The ground-state spin of spins 2 on a truncated tetrahedron with capped hexagons

All 16 sites have spin s = 2. H = Σ J Sᵢ·Sⱼ over 42 bonds:
J = 1 on the path 1–2–…–16, 1–3, 1–5, 1–6, 1–13, 2–10, 2–12, 2–13, 3–5, 3–10, 4–8, 4–9, 4–10, 5–7, 5–8, 6–13, 6–14, 7–14, 7–15, 8–15, 9–11, 9–15, 10–12, 11–15, 11–16, 12–16, 13–16, 14–16
Without diagonalizing, which total spin from 0 to 32 has the least energy E(S)? M is the total Sᶻ.

Bounds are rounded outwards (lower ones down, upper ones up). Differences and the percentage come from the printed bounds.

Lieb–Mattis fails on the loop 1–2–3–1, with its 3 antiferromagnetic bonds. A best collinear state turns 2, 3, 4, 6, 8, 11, 12, 14 down and frustrates 14 bonds, for an energy −168 + 2×56 = −56 and |M| = 0. Others tie with it at |M| = 4. A matrix-product state certifies E(0) ≤ −80.46. Any sector with a lower bound above that is out.

Split H − 6M into solvable pieces and their symmetry images, whose minima add up to a lower bound. S(A) sums the spins on the sites A. M′ is a piece's own M:
  0.25 S(1,2,3)² − 2M′ is least at spin 3: 0.25×12 − 2×3 = −3; likewise S(4,8,9)², S(6,7,14)² and S(11,12,16)²
  0.25 S(1,2,13)² − M′ is least at spin 1: 0.25×2 − 1×1 = −0.5 [12 images]
  0.25 S(1,5,6)² − M′ is least at spin 1: 0.25×2 − 1×1 = −0.5 [12 images]
Bonds in several pieces get their full J: 2×0.5 = 1 on 1–2, 1–5, 1–6 (and bonds equivalent by symmetry). The pieces' fields total 2 + 4×1 = 6 on 1, 2, 3, 4, 6, 7, 8, 9, 11, 12, 14, 16; 6×1 = 6 on 5, 10, 13, 15. Subtract the squares' s(s+1) terms, 126. The sum is −4×3 − 12×0.5 − 12×0.5 − 126 = −150, so at M = S, E(S) ≥ −150 + 6S. That reaches −80.46 at S ≈ 11.59, and excludes S ≥ 12.

A moment bound minimizes ⟨H⟩ requiring only ⟨O†O⟩ ≥ 0 for spin polynomials O of a given degree (at degree 3, scalars and vectors on connected sites), and that S² acts as S(S+1) in the moments used. Optimality adds two facts about a sector's lowest state: ⟨[H, Sᵢ·Sⱼ×Sₖ]⟩ = 0, and ⟨[O, [H, O]]⟩ ≥ 0 for O = Σ c Sᵢ·Sⱼ. Certified bounds on E(S) (costs are for S = 0), with a dash where one wasn't run:
S | multiplets | degree 1 (9 moments, <0.1 s) ≥ | degree 2 (357, 0.5 s) ≥ | + optimality (357, 1 s) ≥ | + degree 3 (4109, 45 s) ≥ | trial ≤
0 | 1.6×10⁸ | −100.001 | −85.232 | −84.929 | −83.301 | −80.460
1 | 4.6×10⁸ | −100.739 | −85.201 | −84.896 | −83.324 | −80.429
2 | 7.3×10⁸ | −100.751 | −84.785 | −84.456 | −82.917 | −79.805
3 | 9.3×10⁸ | −100.329 | −83.951 | −83.597 | −82.083 | −79.076
4 | 1.1×10⁹ | −99.485 | −82.690 | −82.309 | −80.823 | −77.821
5 | 1.1×10⁹ | −98.223 | −80.993 | −80.591 | −79.138 | –
6 | 1.1×10⁹ | −96.542 | −78.855 | – | – | –
7 | 1.0×10⁹ | −94.444 | −76.276 | – | – | –
8 | 9.3×10⁸ | −91.929 | −73.257 | – | – | –
9 | 7.9×10⁸ | −88.996 | −69.799 | – | – | –
10 | 6.5×10⁸ | −85.647 | −65.904 | – | – | –
11 | 5.1×10⁸ | −81.881 | −61.572 | – | – | –
The spins not listed are already excluded.

Degree 1 removes none; degree 2 removes S = 6 to 11; optimality removes none; degree 3 removes S = 5. E(0) is enclosed to 2.841 (3.5% of 80.46). The bounds don't decide among S = 0 to 4. The trial energy for S = 1 is 0.031 above that for 0, and E(1) is enclosed to 2.895.

Uncertified, symmetrized ⟨Sᵢ·Sⱼ⟩ at S = 0 in the last relaxation (trial state in brackets), for one bond of each symmetry class: −2.01 (−1.88) on 1–2, −1.73 (−1.68) on 1–5, −2.95 (−2.95) on 1–6.